Ground-state bootstrap of three planar rotors with antiferromagnetic coupling

The angles φⱼ have period 2π, and nⱼ = −i ∂/∂φⱼ has no cut-off. H = 2n₁² + 2n₂² + n₃² + V, with
  V = −cos 2φ₁ + 6 cos(φ₁ − φ₃) + 6 cos(φ₁ − φ₂) − cos 2φ₂ − cos 2φ₃.
Bound the ground energy E₀ on both sides.

Bounds are rounded outwards (lower ones down, upper ones up). Gaps and growth factors come from the printed numbers.

The ground state is invariant under (φ₁, φ₂, φ₃) → (−φ₁, −φ₂, −φ₃) and (φ₁, φ₂, φ₃) → (φ₁ + π, φ₂ + π, φ₃ + π). For an angle θ, write i[H, θ] = 2κm with [θ, m] = i, and V′ = i[m, V]. The stationarity of m sin tθ is the recursion 2κt⟨m cos tθ m⟩ = ⟨V′ sin tθ⟩ − ½κt³⟨cos tθ⟩. For instance, at t = 1:
  θ = 2φ₁: κ = 8, m = 0.5n₁, V′ = sin 2φ₁ − 3 sin(φ₁ − φ₃) − 3 sin(φ₁ − φ₂)
    ⟨m cos θ m⟩ = (1 − 8⟨cos 2φ₁⟩ − 3⟨cos(φ₁ + φ₂)⟩ − 3⟨cos(φ₁ + φ₃)⟩ − ⟨cos 4φ₁⟩ + 3⟨cos(3φ₁ − φ₃)⟩ + 3⟨cos(3φ₁ − φ₂)⟩)/32
  θ = φ₁ − φ₃: κ = 3, m = (2n₁ − n₃)/3, V′ = (4 sin 2φ₁ − 18 sin(φ₁ − φ₃) − 12 sin(φ₁ − φ₂) − 2 sin 2φ₃)/3
    ⟨m cos θ m⟩ = (−18 + 6⟨cos(φ₁ + φ₃)⟩ − 9⟨cos(φ₁ − φ₃)⟩ − 12⟨cos(φ₂ − φ₃)⟩ − 4⟨cos(3φ₁ − φ₃)⟩ + 18⟨cos(2φ₁ − 2φ₃)⟩ + 12⟨cos(2φ₁ − φ₂ − φ₃)⟩ − 2⟨cos(φ₁ − 3φ₃)⟩)/36
  θ = φ₁ − φ₂: κ = 4, m = 0.5n₁ − 0.5n₂, V′ = sin 2φ₁ − 3 sin(φ₁ − φ₃) − 6 sin(φ₁ − φ₂) − sin 2φ₂
    ⟨m cos θ m⟩ = (−6 + 2⟨cos(φ₁ + φ₂)⟩ − 4⟨cos(φ₁ − φ₂)⟩ − 3⟨cos(φ₂ − φ₃)⟩ − ⟨cos(3φ₁ − φ₂)⟩ + 3⟨cos(2φ₁ − φ₂ − φ₃)⟩ + 6⟨cos(2φ₁ − 2φ₂)⟩ − ⟨cos(φ₁ − 3φ₂)⟩)/16

For a real periodic F, H is the local energy ε = (H exp F)/exp F plus a positive form in the operators ∂ⱼ − ∂ⱼF. Take
  F = 0.14 cos 2φ₁ − 0.57 cos(φ₁ − φ₃) − 0.53 cos(φ₁ − φ₂) + 0.12 cos 2φ₂ + 0.24 cos 2φ₃
  ∂₁F = −0.28 sin 2φ₁ + 0.57 sin(φ₁ − φ₃) + 0.53 sin(φ₁ − φ₂)
  ∂₂F = −0.53 sin(φ₁ − φ₂) − 0.24 sin 2φ₂
  ∂₃F = −0.57 sin(φ₁ − φ₃) − 0.48 sin 2φ₃
  ε = −1.30035 + 0.12 cos 2φ₁ + 0.5512 cos(φ₁ + φ₂) + 0.5928 cos(φ₁ + φ₃) + 4.29 cos(φ₁ − φ₃) + 3.88 cos(φ₁ − φ₂) − 0.04 cos 2φ₂ − 0.6042 cos(φ₂ − φ₃) − 0.04 cos 2φ₃ + 0.0784 cos 4φ₁ − 0.3192 cos(3φ₁ − φ₃) − 0.2968 cos(3φ₁ − φ₂) + 0.48735 cos(2φ₁ − 2φ₃) + 0.6042 cos(2φ₁ − φ₂ − φ₃) + 0.5618 cos(2φ₁ − 2φ₂) − 0.2736 cos(φ₁ − 3φ₃) − 0.2544 cos(φ₁ − 3φ₂) + 0.0576 cos 4φ₂ + 0.1152 cos 4φ₃
A sum of squares proves ε ≥ −8.9, so E₀ ≥ −8.9.

At level L, an operator O combines products of up to L of V's exponentials, and of up to L − 1 with one nⱼ. Every state has ⟨O†O⟩ ≥ 0, and the ground state is stationary and has ⟨O†[H, O]⟩ ≥ 0 too. The least and greatest ⟨H⟩ that they allow bound E₀, by exactly checked semidefinite duals. The gap is from the lower bound to the best trial energy, relative to the energy gained from V, −E₀ ≈ 7.02.

L | operators | lower, from ⟨O†O⟩ alone | lower | upper | gap | seconds
1 | 14 | −7.99 | −7.78 | none | 0.11 | 0.1
2 | 86 | −7.085 | −7.048 | −3.22 | 0.0040 | 34

Trial states give E₀ ≤ −6.49 (a product state) and E₀ ≤ −7.020 (all |nⱼ| ≤ 9). With constraints left out at level 2:

restriction | lower | distance from the best trial energy grows by
only multiples of one term's angle | −7.088 | ×2.4
no product of two exponentials | −7.15 | ×4.6
no new operator uses 2φ₃ | −7.084 | ×2.3

The constraints bound other means too. The last two columns are uncertified.

mean of | certified at level 2, with ⟨H⟩ ≤ the trial energy | an optimum of ⟨O†O⟩ ≥ 0 at level 1 | product state
cos(φ₁ − φ₂) | [−0.748, −0.728] | −0.75 | −0.70
cos(φ₁ − φ₃) | [−0.787, −0.771] | −0.78 | −0.75
cos 2φ₁ | [0.385, 0.451] | 0.45 | 0.55
cos 2φ₂ | [0.324, 0.377] | 0.43 | 0.45

Second-order perturbation theory gives −10.75, which is provably too low. The harmonic approximation min V + ½Σω, with min V ≈ −15 and ω ≈ 3.35, 5.53, 9.07, gives −6.025, which is provably too high.